Certified correlations of the spin-1 XXZ chain with single-ion anisotropy

Each site n ∈ ℤ has a spin Sₙ of length 1 (ħ = 1), and

H = Σₙ [−(SˣₙSˣₙ₊₁ + SʸₙSʸₙ₊₁) − 1.5 SᶻₙSᶻₙ₊₁ + (Sᶻₙ)²].

Bound the mean of O = SˣₙSˣₙ₊₁ + SʸₙSʸₙ₊₁, averaged over n, in every ground state, and then other correlations.

Bounds, including those on probabilities, are rounded outwards (lower ones down, upper ones up). Widths and probabilities come from the printed bounds.

The spectrum of O runs from about −1.414 to about 1.414. A matrix-product state of bond dimension χ = 48 has energy at most U = −0.57 per site. A ground state of H is a trial state for H + tΣₙO, so if that operator's energy is at least L(t), then t⟨O⟩ ≥ L(t) − U.

For t = 0.25, that operator is the sum of the translates of

K = −0.75 (Sˣ₁Sˣ₂ + Sʸ₁Sʸ₂) − 1.5 Sᶻ₁Sᶻ₂ + 0.5 (Sᶻ₁)² + 0.5 (Sᶻ₂)².

The sectors of K begin at −0.389 for total Sᶻ = 0, −0.25 for ±1 and −0.5 for ±2. So ⟨O⟩ ≥ (−0.5 + 0.57)/0.25 ≥ 0.280.

For t = −0.5, take

K = −0.4 (Sˣ₁Sˣ₂ + Sʸ₁Sʸ₂) − 0.7 (Sˣ₂Sˣ₃ + Sʸ₂Sʸ₃) − 0.4 (Sˣ₃Sˣ₄ + Sʸ₃Sʸ₄) − 0.4 Sᶻ₁Sᶻ₂ − 0.7 Sᶻ₂Sᶻ₃ − 0.4 Sᶻ₃Sᶻ₄ + 0.1 (Sᶻ₁)² + 0.4 (Sᶻ₂)² + 0.4 (Sᶻ₃)² + 0.1 (Sᶻ₄)².

The lowest sectors of K begin at −1.117 for total Sᶻ = 0, −1.077 for ±1 and −0.965 for ±2. So ⟨O⟩ ≤ (−1.117 + 0.57)/(−0.5) ≤ 1.094.

Averaged over translations, any state's density matrix on S₁…S₅ has equal marginals on its first and last four spins. Minimizing the energy over all such matrices, at round values of t picked with hindsight from the optimization below, gives:

t | L(t) | ⟨O⟩
−1 | −1.647 | ≤ 1.077
−0.5 | −1.103 | ≤ 1.066
−0.2 | −0.7863 | ≤ 1.082
0.05 | −0.5343 | ≥ 0.714
0.1 | −0.5001 | ≥ 0.699
0.2 | −0.5001 | ≥ 0.349

With t optimized for each side, and shown rounded, the interval closes as follows. Each row rests on separate certificates, which are not printed. Widths are fractions of the operator's spectral range.

cluster | L(0) | best t (lower, upper) | ⟨O⟩ | width | time
S₁S₂ | −0.638 | 0.134, −0.803 | 0.522 to 1.270 | 26% | 0.07 s
S₁S₂S₃ | −0.604 | 0.1043, −0.6906 | 0.670 to 1.145 | 17% | 0.1 s
S₁…S₄ | −0.591 | 0.0917, −0.54 | 0.763 to 1.094 | 12% | 0.2 s
S₁…S₅ | −0.584 | 0.085, −0.435 | 0.820 to 1.065 | 8.7% | 0.9 s

Without any U, S₁…S₅ allows −1.152 to 1.152; with U = −0.56249 (χ = 1), 0.732 to 1.080; with U = −0.5675 (χ = 2), 0.791 to 1.071.

The same method bounds other means. The last two columns, from the density matrix that gives L(0) and from the trial state, are uncertified.

operator | spectral range | proved on S₁…S₅ | width | at L(0) | trial state
SˣₙSˣₙ₊₁ + SʸₙSʸₙ₊₁ | 2.828 | 0.820 to 1.065 | 8.7% | 0.991 | 0.969
SᶻₙSᶻₙ₊₁ | 2 | −0.109 to 0.094 | 10% | −0.081 | −0.048
(Sᶻₙ)² | 1 | 0.220 to 0.410 | 19% | 0.286 | 0.326
SᶻₙSᶻₙ₊₂ | 2 | −0.104 to 0.110 | 11% | −0.063 | −0.030
SˣₙSˣₙ₊₂ + SʸₙSʸₙ₊₂ | 2.828 | 0.763 to 1.068 | 11% | 0.953 | 0.925
SᶻₙSᶻₙ₊₃ | 2 | −0.106 to 0.110 | 11% | −0.063 | −0.020
SˣₙSˣₙ₊₃ + SʸₙSʸₙ₊₃ | 2.828 | 0.756 to 1.070 | 11% | 0.953 | 0.895

These averages over n have consequences. The spin Sₙ has z component 0 with mean probability 59.0 to 78.0%. The signs of ⟨SᶻₙSᶻₙ₊₁⟩, ⟨SᶻₙSᶻₙ₊₂⟩ and ⟨SᶻₙSᶻₙ₊₃⟩ stay open.